Anticommutation bounds for the Kitaev model in a field on a trivalent cage of 2 triangles, 2 quadrilaterals, 4 pentagons and 2 heptagons

With Pauli matrices X, Y, Z on 16 sites, H is the sum of
XᵢXⱼ on i–j = 1–2, 3–4, 5–6, 7–8, 9–16, 10–11, 12–15, 13–14
3YᵢYⱼ on i–j = 1–6, 2–3, 4–5, 7–11, 8–9, 10–16, 12–13, 14–15
3ZᵢZⱼ on i–j = 1–3, 2–13, 4–14, 5–8, 6–7, 9–10, 11–12, 15–16
−2Zᵢ on every site
Bound its lowest eigenvalue E₀.

Bounds, including those on the stars' eigenvalues, are rounded outwards (lower ones down, upper ones up). Percentages come from the printed bounds.

The 40 terms alone give E₀ ≥ −8×1 − 16×3 − 16×2 = −88. If strings P anticommute in pairs, (Σ cP)² = Σ c². Split H into such groups, and add up their minima:
  X₁X₂ + 3Y₂Y₃ + 3Z₁Z₃ ≥ −√19
  X₃X₄ + 3Y₄Y₅ + 3Z₄Z₁₄ ≥ −√19
  X₅X₆ + 3Y₁Y₆ + 3Z₆Z₇ ≥ −√19
  X₇X₈ + 3Y₈Y₉ + 3Z₅Z₈ ≥ −√19
  X₉X₁₆ + 3Y₁₀Y₁₆ + 3Z₉Z₁₀ ≥ −√19
  X₁₀X₁₁ + 3Y₇Y₁₁ + 3Z₁₁Z₁₂ ≥ −√19
  X₁₂X₁₅ + 3Y₁₄Y₁₅ + 3Z₁₅Z₁₆ ≥ −√19
  X₁₃X₁₄ + 3Y₁₂Y₁₃ + 3Z₂Z₁₃ ≥ −√19
  the 16 terms left, one by one, ≥ −32
So E₀ ≥ −8×√19 − 16×2 ≥ −66.872.

Halving some terms between two groups does better:
  0.5X₁X₂ + 1.5Y₁Y₆ + 3Z₁Z₃ ≥ −√11.5
  0.5X₁X₂ + 1.5Y₂Y₃ + 3Z₂Z₁₃ ≥ −√11.5
  0.5X₃X₄ + 1.5Y₂Y₃ − 2Z₃ ≥ −√6.5
  0.5X₃X₄ + 1.5Y₄Y₅ − 2Z₄ ≥ −√6.5
  0.5X₅X₆ + 1.5Y₁Y₆ + 3Z₆Z₇ ≥ −√11.5
  0.5X₅X₆ + 1.5Y₄Y₅ − 2Z₅ ≥ −√6.5
  0.5X₇X₈ + 1.5Y₇Y₁₁ − 2Z₇ ≥ −√6.5
  0.5X₇X₈ + 1.5Y₈Y₉ + 3Z₅Z₈ ≥ −√11.5
  0.5X₉X₁₆ + 1.5Y₈Y₉ − 2Z₉ ≥ −√6.5
  0.5X₉X₁₆ + 1.5Y₁₀Y₁₆ + 3Z₉Z₁₀ ≥ −√11.5
  0.5X₁₀X₁₁ + 1.5Y₇Y₁₁ + 3Z₁₁Z₁₂ ≥ −√11.5
  0.5X₁₀X₁₁ + 1.5Y₁₀Y₁₆ − 2Z₁₀ ≥ −√6.5
  0.5X₁₂X₁₅ + 1.5Y₁₂Y₁₃ − 2Z₁₂ ≥ −√6.5
  0.5X₁₂X₁₅ + 1.5Y₁₄Y₁₅ + 3Z₁₅Z₁₆ ≥ −√11.5
  0.5X₁₃X₁₄ + 1.5Y₁₂Y₁₃ − 2Z₁₃ ≥ −√6.5
  0.5X₁₃X₁₄ + 1.5Y₁₄Y₁₅ + 3Z₄Z₁₄ ≥ −√11.5
  the 8 terms left, one by one, ≥ −16
So E₀ ≥ −8×√11.5 − 8×√6.5 − 8×2 ≥ −63.526.

Or split H into stars, each with the field on a site and half of each of its bonds. Their lowest eigenvalues are at least −3.841 for {1…16}, so E₀ ≥ −61.456.

From above, take a stabilizer state with Z₂ = Z₃ = Z₇ = Z₈ = Z₉ = Z₁₁ = Z₁₄ = Z₁₅ = +1 and Y₁Y₆ = Y₄Y₅ = Y₁₀Y₁₆ = Y₁₂Y₁₃ = −1. The other 28 terms average 0, as each anticommutes with one of these (X₁X₂ with Z₂, X₃X₄ with Z₃, X₅X₆ with Y₁Y₆, X₇X₈ with Z₇, X₉X₁₆ with Z₉, X₁₀X₁₁ with Z₁₁, X₁₂X₁₅ with Z₁₅, X₁₃X₁₄ with Z₁₄, …). So E₀ ≤ −4×3 − 8×2 = −28.

A Lanczos vector on 65,536 states certifies E₀ ≤ −35.65836. Relative to that upper bound, the groups are 78% off, the stars 72% and the stabilizer state 21%. A moment bound minimizes ⟨H⟩ requiring only ⟨O†O⟩ ≥ 0, for O in the span of 1 and:
  the 48 single Paulis (110 moments after symmetry): E₀ ≥ −57.136, 60% off
  the 40 terms, knowing only which anticommute (Lovász): E₀ ≥ −61.450, 72% off
  the terms, with their true products (368 moments): E₀ ≥ −39.614, 11% off
  + all strings on a site or bond (1799 moments, 2 s): E₀ ≥ −37.489, 5.1% off
  + products of touching terms (2850 moments, 8 s): E₀ ≥ −36.268, 1.7% off

Uncertified means of each type of term:
term | Lovász | last relaxation | a ground state
XX | −0.130 | −0.256 | −0.170
YY | −0.391 | −0.728 | −0.760
ZZ | −0.911 | −0.342 | −0.302
Z | 0.911 | 0.268 | 0.275